A ground-state bootstrap for a spin-½ chain with XIZ, XZX and Z terms

Each site n ∈ ℤ has a spin ½, with Pauli matrices Xₙ, Yₙ, Zₙ, and

H = Σₙ [XₙZₙ₊₂ + XₙZₙ₊₁Xₙ₊₂ + 0.25 Zₙ].

Without a trial state, bound ⟨XₙZₙ₊₁⟩ and the energy per site, e, in every translation-invariant ground state.

Bounds are rounded outwards (lower ones down, upper ones up). Widths and percentages come from the printed bounds.

A ground state is stationary and no local operator A can lower its energy, so ⟨[H, A]⟩ = 0 and ⟨A†[H, A]⟩ ≥ 0. Here

[H, Xₙ] = 2i(0.25Yₙ + Xₙ₋₂Yₙ + Xₙ₋₁YₙXₙ₊₁),
[H, Yₙ] = 2i(−0.25Xₙ − Xₙ₋₂Xₙ + ZₙZₙ₊₂ + Xₙ₋₂Zₙ₋₁Zₙ − Xₙ₋₁XₙXₙ₊₁ + ZₙZₙ₊₁Xₙ₊₂),
[H, Zₙ] = 2i(−YₙZₙ₊₂ − Xₙ₋₂Zₙ₋₁Yₙ − YₙZₙ₊₁Xₙ₊₂).

A semidefinite program over locally translation-invariant density matrices on four spins gives only ⟨XₙZₙ₊₁⟩ ≥ −0.708. Each line adds one equation, or the real part of one inequality, rescaled and with its strings translated to the origin. It was picked for its gain and brevity, from up to 12 violated ones tried at that step. Its value at the previous optimum and the program's new bound follow. Any last steps that gained almost nothing are left out.
- A = X₂ − Z₁X₂ + iZ₁Y₂: ⟨8X₁ + Z₁ − 8X₁Z₂ − 2Z₁Z₂ + 24X₁Z₃ + 20X₁Z₂X₃ + 8X₁Z₂X₃Z₄⟩ ≤ −2 (was 13.66), and now ⟨XₙZₙ₊₁⟩ ≥ −0.652.
- A = Y₂ − Y₁X₂ − 2iZ₁X₂: ⟨13Z₁ + 37X₁Z₂ − 52X₁Z₃ + 4Z₁X₃ + 16X₁X₂Z₃ − 36X₁Z₂X₃ − 4Z₁Z₂Z₃ − 4Y₁Y₂Z₄ + 4X₁X₃Z₄ − 4X₁Z₂Z₃Z₄ − 4Y₁Y₂Z₃X₄⟩ ≥ 0 (was −3.49), and now ⟨XₙZₙ₊₁⟩ ≥ −0.649.
- A = Y₁Z₂: ⟨X₁Z₂ − 4Z₁X₃ − 4Z₁Z₂Z₃ + 4Y₁Y₂Z₄ + 4X₁X₃Z₄ − 4X₁Z₂Z₃Z₄ + 4Y₁Y₂Z₃X₄⟩ = 0 (was −2.33), and now ⟨XₙZₙ₊₁⟩ ≥ −0.643.

Starting afresh from ⟨XₙZₙ₊₁⟩ ≤ 0.708:
- A = Y₁ − 2iZ₁ + Y₁X₂: ⟨19Z₁ + 40X₁Z₂ + 18Z₁X₂ + 36X₁Z₃ + 8X₁X₂Z₃ + 52X₁Z₂X₃ + 16X₁Z₂X₄ + 8X₁Z₃X₄ + 8X₁Z₂X₃X₄⟩ ≤ 0 (was 28.28), and now ⟨XₙZₙ₊₁⟩ ≤ 0.675.
- A = Y₁X₂: ⟨5X₁X₂ − Y₁Y₂ − 4X₁Y₂Y₃ − 4Z₁X₂Z₃ + 4X₁X₃X₄ − 4X₁Z₂Z₃X₄⟩ = 0 (was 1.67), and now ⟨XₙZₙ₊₁⟩ ≤ 0.664.
- A = Y₁: ⟨X₁ + 4X₁X₃ − 4Z₁Z₃ + 4X₁X₂X₃ − 4X₁Z₂Z₃ − 4Z₁Z₂X₃⟩ = 0 (was 0.57), and now ⟨XₙZₙ₊₁⟩ ≤ 0.661.
- A = Z₁ + Z₂ + Z₁Z₂: ⟨2X₁X₃ + 2X₁Z₃ + 4X₁Z₂X₃ + X₁Z₂Z₃ + Z₁X₂Z₄ + X₁Z₂X₃Z₄ + Z₁X₂Z₃X₄⟩ ≤ 0 (was 0.40), and now ⟨XₙZₙ₊₁⟩ ≤ 0.658.

Starting afresh from e ≤ 1.305:
- A = 3Z₁Y₂ − iZ₁Z₂: ⟨33Z₁ + 24X₁Z₂ + 24Z₁X₂ + 116X₁Z₃ + 24X₁X₂Z₃ + 124X₁Z₂X₃ + 24X₁Z₂X₃X₄⟩ ≤ 0 (was 168.21), and now e ≤ 0.353.
- A = Y₁ − Y₁X₂: ⟨3Z₁ − 8X₁Z₂ − 2Z₁X₂ + 20X₁Z₃ − 8X₁X₂Z₃ + 20X₁Z₂X₃ − 8X₁Z₃X₄ − 8X₁Z₂X₃X₄⟩ ≤ 0 (was 19.21), and now e ≤ 0.142.
- A = Y₂ + 2iZ₂ − 2X₁Y₂: ⟨7Z₁ + 20X₁Z₂ + 32Z₁X₂ − 72X₁Z₃ − 32X₁Z₄ + 16X₁X₂Z₃ − 76X₁Z₂X₃ + 16X₁X₂Z₄ − 32X₁Z₃X₄ + 16X₁X₂Z₃X₄⟩ ≥ 0 (was −50.90), and now e ≤ 0.098.

The state may be averaged over complex conjugation and over the Pauli strings that commute with H, which settles many equations. With the remaining ones that fit the window (for single strings A within it), and the inequalities of all A on k adjacent spins, the bounds are as follows. Widths are those of e, relative to the estimate |e| ≈ 1.19074 from the trial state below.

spins | k | equations | ⟨XₙZₙ₊₁⟩ | e | width / |e| | time
3 | 1 | 1 | −0.705 to 0.706 | −1.433 to 0.001 | 120% | 0.04 s
4 | 2 | 5 | −0.607 to 0.615 | −1.305 to −0.092 | 102% | 0.08 s
5 | 3 | 22 | −0.548 to 0.392 | −1.2093 to −0.610 | 50% | 1 s
6 | 3 | 92 | −0.523 to 0.340 | −1.200 to −0.622 | 49% | 20 s

A matrix-product state of bond dimension 32 has ⟨XₙZₙ₊₁⟩ = −0.2945 and proves e ≤ −1.19074. On five spins:

conditions | ⟨XₙZₙ₊₁⟩
equations only | −0.640 to 0.640
equations, k = 1 | −0.610 to 0.619
equations, k = 2 | −0.579 to 0.539
equations, k = 3 | −0.548 to 0.392
e ≤ −1.19074 only | −0.488 to 0.075
equations, k = 3, e ≤ −1.19074 | −0.450 to 0.002

The interval from commutators, of width 0.940, is 1.7 times wider than the one from the trial energy, of width 0.563. On five spins positivity alone gives e ≥ −1.2115, and commutators raise that to −1.2093, closing about 11% of its gap to −1.19074. Without a trial state, the best bounds are −0.523 ≤ ⟨XₙZₙ₊₁⟩ ≤ 0.340 and −1.200 ≤ e ≤ −0.622. They come from the first table's row for six spins. The programs' certificates are not printed.